(s + d)⊗h pseudo-Jahn–Teller model: lowest level of a sector

A level |s⟩ (σz = −1) and five degenerate levels |i⟩ (σz = +1) are mixed by five degenerate vibrations aᵢ. Their number of quanta, N = Σaᵢ†aᵢ, has no cut-off, and in units of one quantum
H = N + 0.25σz + 0.8Σᵢ(|s⟩⟨i| + |i⟩⟨s|)(aᵢ + aᵢ†).
Enclose the lowest energy E among the states that H connects to |s⟩ with no quanta.

Bounds are rounded outwards (lower ones down, upper ones up). Gaps, misses and percentage errors come from the printed numbers.

Rotations and reflections leave one state for each N: (Σaᵢ†²)ʲ on the starting state for N = 2j, and Σaᵢ†|i⟩⟨s| on that for N = 2j+1. Raising an |s⟩ state gives Σaᵢaᵢ† = N + 5 as the squared norm, and lowering it gives N. In this chain d(n) = ⟨n|H|n⟩ and β(n) = ⟨n−1|H|n⟩², counting sites from 0.
d(2j) = 2j − 0.25, β(2j) = 0.64(2j).
d(2j+1) = (2j+1) + 0.25 = 2j + 1.25, β(2j+1) = 0.64(2j+5).
Thus d = −0.25, 1.25, 1.75, 3.25, 3.75, 5.25, 5.75, 7.25, … and β = 0, 3.2, 1.28, 4.48, 2.56, 5.76, 3.84, 7.04, ….

For any weight q > 0, a link can lower the energy by at most qψ(n)² + (β/q)ψ(n−1)², by a completed square. So H ≥ diag R, with R(n) = d(n) − q(n) − β(n+1)/q(n+1) and q(0) = 0. The weights q(2j) = 2j and q(2j+1) = 0.4(2j+5) give
R(2j) = 2j − 0.25 − 2j − 1.6 = −1.85,
R(2j+1) = 2j + 1.25 − 0.4(2j+5) − 0.64 = 1.2j − 1.39.
So R = −1.85, −1.39, −1.85, −0.19, −1.85, … and E ≥ R(0) = −1.85.

Now keep sites 0 to 6 exact. For the tail, q(2j) = 0.5(2j) and q(2j+1) = 0.5(2j+5) give
R(2j) = 2j − 0.25 − 0.5(2j) − 1.28 = j − 1.53,
R(2j+1) = 2j + 1.25 − 0.5(2j+5) − 1.28 = j − 2.53.
Beyond site 6, R(n) ≥ R(7) = 0.47 ≥ x = −1.627, so there the pivots of H − x, eliminated inwards by p(n) = d(n) − x − β(n+1)/p(n+1), are at least q(n). From q(7) = 5.5, rounding down:
p(6): 7.377 − 7.04/5.5 → 6.097
p(5): 6.877 − 3.84/6.097 → 6.247
p(4): 5.377 − 5.76/6.247 → 4.454
p(3): 4.877 − 2.56/4.454 → 4.302
p(2): 3.377 − 4.48/4.302 → 2.335
p(1): 2.877 − 1.28/2.335 → 2.328
p(0): 1.377 − 3.2/2.328 → 0.002
All are positive, so E ≥ −1.627. The state ψ = (50, −38, 19, −9, 3, −1) has Σψ² = 4396 and Σdψ² = −625 + 1805 + 631.75 + 263.25 + 33.75 + 5.25 = 2114, and the links subtract 2(1900√3.2 + 722√1.28 + 171√4.48 + 27√2.56 + 3√5.76) ≥ 9256, so ⟨H⟩ ≤ (2114 − 9256)/4396 ≤ −1.624.

The coupling lowers the level by S = d(0) − E ≈ 1.38. Each row is a separate certificate, whose pivots keep more digits than the worked ones.
last site kept | lower (pivots) | upper (chain cut there) | gap/S | time
1 | −1.94 | −1.43 | 0.37 | 4 ms
2 | −1.647 | −1.566 | 0.059 | 3 ms
4 | −1.6263 | −1.6234 | 0.0021 | 3 ms
5 | −1.62557 | −1.62509 | 3.5e-4 | 3 ms
7 | −1.6252837 | −1.6252793 | 3.2e-6 | 4 ms
9 | −1.625281187 | −1.625281162 | 1.8e-8 | 5 ms

The bound −1.85 misses by 16% of S, of which 83% is ⟨R⟩ − R(0) and 17% the dropped squares. Uncertified, ⟨N⟩ ≈ 0.560 and ⟨σz⟩ ≈ −0.293.

Second-order perturbation theory about site 0 gives −0.25 − 3.2/1.5 ≈ −2.383, which is too low by 55% of S. Fourth order adds (3.2/1.5²)(3.2/1.5 − 1.28/2) ≈ 2.124, and the sum, −0.259, is too high by 99% of S.

With the couplings scaled by λ, new round weights, and the miss and S taken from each row's upper bound:
λ | bound from the least R | E | its miss/S
0.25 | −0.3900 | [−0.3761, −0.3760] | 11%
0.5 | −0.7500 | [−0.6954, −0.6953] | 12%
1.5 | −3.130 | [−2.782, −2.781] | 14%
2 | −4.435 | [−4.141, −4.140] | 7.6%
3 | −8.260 | [−7.573, −7.572] | 9.4%